A spin-2 Bose gas with collision energies 3, 0, 8: bounds for all particle numbers

N bosons of spin f = 2 share one spatial mode, so each has 5 states. With n_F the number of pairs of total spin F = 0, 2, 4,
H = 3 n₀ + 8 n₄.
Bound the ground-state energy E_N for every N, and the energy per pair e = lim 2E_N/N².

After allowing for any numerical error, bounds are rounded outwards (lower ones down, upper ones up).

The energy per pair is linear in the fractions x_F of pairs with each F, and any condensate bounds it from above. In one Zeeman state the x_F are squared Clebsch–Gordan coefficients, and the energies are about 8 for |2⟩, 4.571 for |1⟩ and 4.714 for |0⟩. The lowest has x = (0, 3/7, 4/7). Among all superpositions of two Zeeman states, the following have the two lowest interior minima. The state √p |2⟩ + √(1 − p) |−1⟩ has 8 p² + (32/7) (1 − p)² + (16/7) p(1 − p), which is 24/7 ≤ 3.429 at p = 1/3. The state √p |2⟩ + √(1 − p) |0⟩ has 8 p² + (33/7) (1 − p)² + (48/7) p(1 − p), which is 1272/287 ≤ 4.433 at p = 9/41. A search over all 5 amplitudes finds nothing below the best of these, so e ≤ 3.429, with x ≈ (0, 0.571, 0.429).

For k = 1, …, 4, the rank-k multipole's square, N + 2 Σ R_k(F) n_F with the 6j symbol R_k(F) = 5{2 2 F; 2 2 k}, isn't negative. So G_k = Σ R_k(F) x_F ≥ −1/(N − 1), which tends to 0. Minimizing over the x_F under such conditions bounds e from below. Start from e ≥ 0 at x₂ = 1, and each time impose the violated one that gains most.
1. G₁ = (−6 x₀ − 3 x₂ + 4 x₄)/6 is −0.5 there. Imposing G₁ ≥ 0 gives e ≥ 3.428, at x₂ = 4/7 and x₄ = 3/7. In its place, G₂ (which was −0.21) would give 0.529.
All 4 now hold. As Σ x_F = 1,
3 x₀ + 8 x₄ = 24/7 + (48/7) G₁ + (45/7) x₀,
so for every N, (24/7) N(N − 1) − (48/7) N ≤ 2E_N ≤ (24/7) N(N − 1).

The two sides meet: e = 24/7, against a mean of 5 over all pair states. So the condensate √(1/3) |2⟩ + √(2/3) |−1⟩ is a global minimum, and any other also has G₁ = x₀ = 0. Unrounded, the best condensate has G₁ = 0, G₂ = 0, G₃ ≈ 0.36, G₄ ≈ 0.17.

At finite N, the bounds on E_N are:
N | ≥ (same certificate) | ≥ (linear program at this N) | ≤ (diagonalization) | ≤ (condensate)
9 | 92.5 | 92.5 | 92.6 | 123.5
12 | 185.1 | 185.1 | 185.2 | 226.3
16 | 356.5 | 356.5 | 360.1 | 411.5
24 | 864.0 | 864.0 | 864.1 | 946.3
40 | 2537.1 | 2537.1 | 2540.6 | 2674.3